Rydberg blockade on a king's graph with vacancies (19 atoms), at detuning Δ = 0

19 atoms sit on a square grid of spacing 1 (dots are empty):
  1  2  3  4  5
  6  .  7  .  8
  .  9 10  . 11
 12 13 14 15  .
  . 16 17 18 19
A radius of 1.6 blockades 38 pairs. No such pair may be doubly excited. In units of half the Rabi frequency, H = −Σ σˣᵢ − Δk on the allowed configurations, where k counts excited atoms and Δ = 0. Bound the lowest energy E₀.

Bounds, including those on Hψ/ψ, ⟨k⟩ and the cliques' levels, are rounded outwards (lower ones down, upper ones up). Widths come from the printed bounds.

Keeping the blockade only inside the cliques {1,2,6}, {3}, {4,5,8}, {7,9,10}, {11}, {12,13,16}, {14,15,17,18}, {19} enlarges the space, which can only lower the energy. Each clique is then a superatom whose drive grows as √size, with lowest level −√4 = −2, −√3 > −1.733 and −√1 = −1, so E₀ ≥ −2 − 4×1.733 − 3×1 = −11.932.

Off-diagonal elements are ≤ 0, so E₀ ≥ min Hψ/ψ for any ψ > 0 (Barta). The N(k) configurations with k excitations leave at most F(k) atoms free to be excited. Take ψ = 0.65ᵏ. Then Hψ/ψ (last column) is lowest for an excited set that leaves the most free:
k | N | such a set | its free atoms | F | −k/0.65 − 0.65F ≥
0 | 1 | {} | {1…19} | 19 | −12.35
1 | 19 | {1} | {3,4,5,7…19} | 16 | −11.94
2 | 133 | {5,11} | {1,2,3,6,7,9,10,12,13,14,16,17,18,19} | 14 | −12.18
3 | 438 | {5,11,19} | {1,2,3,6,7,9,10,12,13,14,16,17} | 12 | −12.42
4 | 718 | {1,3,5,11} | {9,10,12,13,14,16,17,18,19} | 9 | −12.01
5 | 575 | {1,3,5,11,19} | {9,10,12,13,14,16,17} | 7 | −12.25
6 | 217 | {5,10,11,12,17,19} | {1,2,3,6} | 4 | −11.84
7 | 36 | {3,5,10,11,12,17,19} | {1,6} | 2 | −12.07
8 | 2 | {1,3,5,10,11,12,17,19} | {} | 0 | −12.31
So this ψ gives E₀ ≥ −12.42. From above, ψ = 0.55ᵏ weights the rows by N×0.3025ᵏ ≈ 1, 5.75, 12.2, 12.1, 6.01, 1.46, 0.166, 0.00834, 0.000140. The unrounded weights give ⟨k⟩ ≥ 2.555, so E₀ ≤ −(2/0.55)⟨k⟩ ≤ −9.29.

Now let ψ be any function of k. Barta gives E₀ ≥ −12.16 if every ratio r(k) = ψ(k+1)/ψ(k) has F(k)r(k) ≤ 12.16 − k/r(k−1). Rounding each down:
  r(0) = 12.16/19 → 0.64
  r(1) = (12.16 − 1/0.64)/16 → 0.662
  r(2) = (12.16 − 2/0.662)/14 → 0.652
  r(3) = (12.16 − 3/0.652)/12 → 0.629
  r(4) = (12.16 − 4/0.629)/9 → 0.644
  r(5) = (12.16 − 5/0.644)/7 → 0.628
  r(6) = (12.16 − 6/0.628)/4 → 0.651
  r(7) = (12.16 − 7/0.651)/2 → 0.703
and finally 12.16 − 8/0.703 ≈ 0.78 ≥ 0. This is a tridiagonal eigenproblem with squared off-diagonals (k+1)F(k) = 19, 32, 42, 48, 45, 42, 28, 16. Rayleigh's upper bound replaces F(k) by its mean (k+1)N(k+1)/N(k), giving 19, 2²×133/19 ≈ 28.0, 3²×438/133 ≈ 29.6, 4²×718/438 ≈ 26.2, 5²×575/718 ≈ 20.0, 6²×217/575 ≈ 13.6, 7²×36/217 ≈ 8.13, 8²×2/36 ≈ 3.56.

Barta's and Rayleigh's bounds, each optimized separately, with parameters counted after symmetry and widths relative to the 9.6807 that driving provably gains:
  ψ(k), from the two tridiagonal eigenvalues (8 parameters): [−12.1524, −9.3188], 29%
  a factor per excited atom (19 parameters, 0.1 s): [−11.1051, −9.6489], 15%
  × a function of k (26 parameters, 0.1 s): [−10.6444, −9.6559], 10%
  × a factor per free atom (42 parameters, 0.9 s): [−9.8440, −9.6786], 1.7%
  × pair factors at distance 2 in the blockade graph (81 parameters, 4 s): [−9.7688, −9.6796], 0.92%
  eigenvector (all 2139 configurations): [−9.6808, −9.6807]

Elsewhere ψ(k) gives [−4.14, −3.82] at Δ = −4, [−22.22, −18.05] at Δ = 2 and [−160.80, −160.17] at Δ = 20. For large Δ the ends approach −8Δ − 16/Δ and −8Δ − 3.56/Δ.